Conserved strings in a cluster–Ising model on the complete bipartite graph of 2 + 3 sites

Each site has a spin ½ with Pauli matrices X, Y, Z, and a string is a product of these. Find the lowest eigenvalue E₀, and the next, of
  (a) H = −2X₁Z₃Z₄Z₅ − 2X₂Z₃Z₄Z₅ − 2Z₁Z₂X₃ − 2Z₁Z₂X₄ − 2Z₁Z₂X₅ + 2X₁X₃ + 2X₁X₄ + X₁X₅ + 2X₂X₃ − 3X₂X₄ + X₂X₅
  (b) H = −3X₁Z₃Z₄Z₅ − X₂Z₃Z₄Z₅ − 4Z₁Z₂X₃ − 3Z₁Z₂X₄ − 3Z₁Z₂X₅ + X₁X₃ + X₁X₄ + X₁X₅ − X₂X₃ + X₂X₄ + X₂X₅

Lower bounds are rounded down. Percentages come from the rounded numbers as printed.

(a) A sum Σ aP of mutually anticommuting strings squares to Σ a², so it is at least −√(Σ a²). Splitting the terms into such groups,
  2X₁X₃ − 2Z₁Z₂X₃ ≥ −√(4 + 4) = −2√2
  2X₂X₃ − 2Z₁Z₂X₄ ≥ −√(4 + 4) = −2√2
  2X₁X₄ − 2X₂Z₃Z₄Z₅ ≥ −√(4 + 4) = −2√2
  −3X₂X₄ − 2Z₁Z₂X₅ ≥ −√(9 + 4) = −√13
  X₂X₅ − 2X₁Z₃Z₄Z₅ ≥ −√(1 + 4) = −√5
  X₁X₅ ≥ −1
and E₀ ≥ −1 − 6√2 − √5 − √13 ≥ −15.3270.

The independent strings q₁ = X₁X₂, q₂ = X₃X₄, q₃ = X₃X₅ and q₄ = Y₁Z₂Y₃Z₄Z₅ commute with each other and with every term, so each can be set to ±1. Since X₁Z₃Z₄Z₅ = q₄·Z₁Z₂X₃, X₂Z₃Z₄Z₅ = q₁q₄·Z₁Z₂X₃, Z₁Z₂X₄ = q₂·Z₁Z₂X₃, Z₁Z₂X₅ = q₃·Z₁Z₂X₃, X₁X₄ = q₂·X₁X₃, X₁X₅ = q₃·X₁X₃, X₂X₃ = q₁·X₁X₃, X₂X₄ = q₁q₂·X₁X₃, X₂X₅ = q₁q₃·X₁X₃,
  H = (−2q₄ − 2q₁q₄ − 2 − 2q₂ − 2q₃)Z₁Z₂X₃ + (2 + 2q₂ + q₃ + 2q₁ − 3q₁q₂ + q₁q₃)X₁X₃.
Here Z₁Z₂X₃ and X₁X₃ anticommute. In a sector their sum is traceless, and gives a square root with either sign.

Each row is a sector. Its lowest level is the constant, if any, minus the length of each vector of coefficients.
q₁ q₂ q₃ q₄ | coefficients of Z₁Z₂X₃, X₁X₃ | lowest level
+ + + + | (−10, 5) | −5√5 ≈ −11.180
+ + + − | (−2, 5) | −√29 ≈ −5.385
+ + − + | (−6, 1) | −√37 ≈ −6.083
+ + − − | (2, 1) | −√5 ≈ −2.236
+ − + + | (−6, 7) | −√85 ≈ −9.220
+ − + − | (2, 7) | −√53 ≈ −7.280
+ − − + | (−2, 3) | −√13 ≈ −3.606
+ − − − | (6, 3) | −3√5 ≈ −6.708
− + + + | (−6, 5) | −√61 ≈ −7.810
− + + − | (−6, 5) | −√61 ≈ −7.810
− + − + | (−2, 5) | −√29 ≈ −5.385
− + − − | (−2, 5) | −√29 ≈ −5.385
− − + + | (−2, −5) | −√29 ≈ −5.385
− − + − | (−2, −5) | −√29 ≈ −5.385
− − − + | (2, −5) | −√29 ≈ −5.385
− − − − | (2, −5) | −√29 ≈ −5.385

Each choice of the q's and of the roots' signs holds one state. So E₀ = −5√5 ≈ −11.1803, with one state. The next level is −√85, and the gap is 5√5 − √85 ≈ 1.9608. The first bound was 37% too low.

(b) Grouping the terms,
  −X₂X₃ − 4Z₁Z₂X₃ ≥ −√(1 + 16) = −√17
  X₁X₄ − 3X₁Z₃Z₄Z₅ ≥ −√(1 + 9) = −√10
  X₂X₄ − X₂Z₃Z₄Z₅ ≥ −√(1 + 1) = −√2
  −3Z₁Z₂X₄ + X₂X₅ ≥ −√(9 + 1) = −√10
  X₁X₅ − 3Z₁Z₂X₅ ≥ −√(1 + 9) = −√10
  X₁X₃ ≥ −1
and E₀ ≥ −1 − √2 − 3√10 − √17 ≥ −16.0242.

As before,
  H = (−3q₄ − q₁q₄ − 4 − 3q₂ − 3q₃)Z₁Z₂X₃ + (1 + q₂ + q₃ − q₁ + q₁q₂ + q₁q₃)X₁X₃.

q₁ q₂ q₃ q₄ | coefficients of Z₁Z₂X₃, X₁X₃ | lowest level
+ + + + | (−14, 4) | −2√53 ≈ −14.560
+ + + − | (−6, 4) | −2√13 ≈ −7.211
+ + − + | (−8, 0) | −8
+ + − − | (0, 0) | 0
+ − + + | (−8, 0) | −8
+ − + − | (0, 0) | 0
+ − − + | (−2, −4) | −2√5 ≈ −4.472
+ − − − | (6, −4) | −2√13 ≈ −7.211
− + + + | (−12, 2) | −2√37 ≈ −12.166
− + + − | (−8, 2) | −2√17 ≈ −8.246
− + − + | (−6, 2) | −2√10 ≈ −6.325
− + − − | (−2, 2) | −2√2 ≈ −2.828
− − + + | (−6, 2) | −2√10 ≈ −6.325
− − + − | (−2, 2) | −2√2 ≈ −2.828
− − − + | (0, 2) | −2
− − − − | (4, 2) | −2√5 ≈ −4.472

Each choice of the q's and of the roots' signs holds one state. So E₀ = −2√53 ≈ −14.5602, with one state. The next level is −2√37, and the gap is −2√37 + 2√53 ≈ 2.3947. The first bound was 10% too low.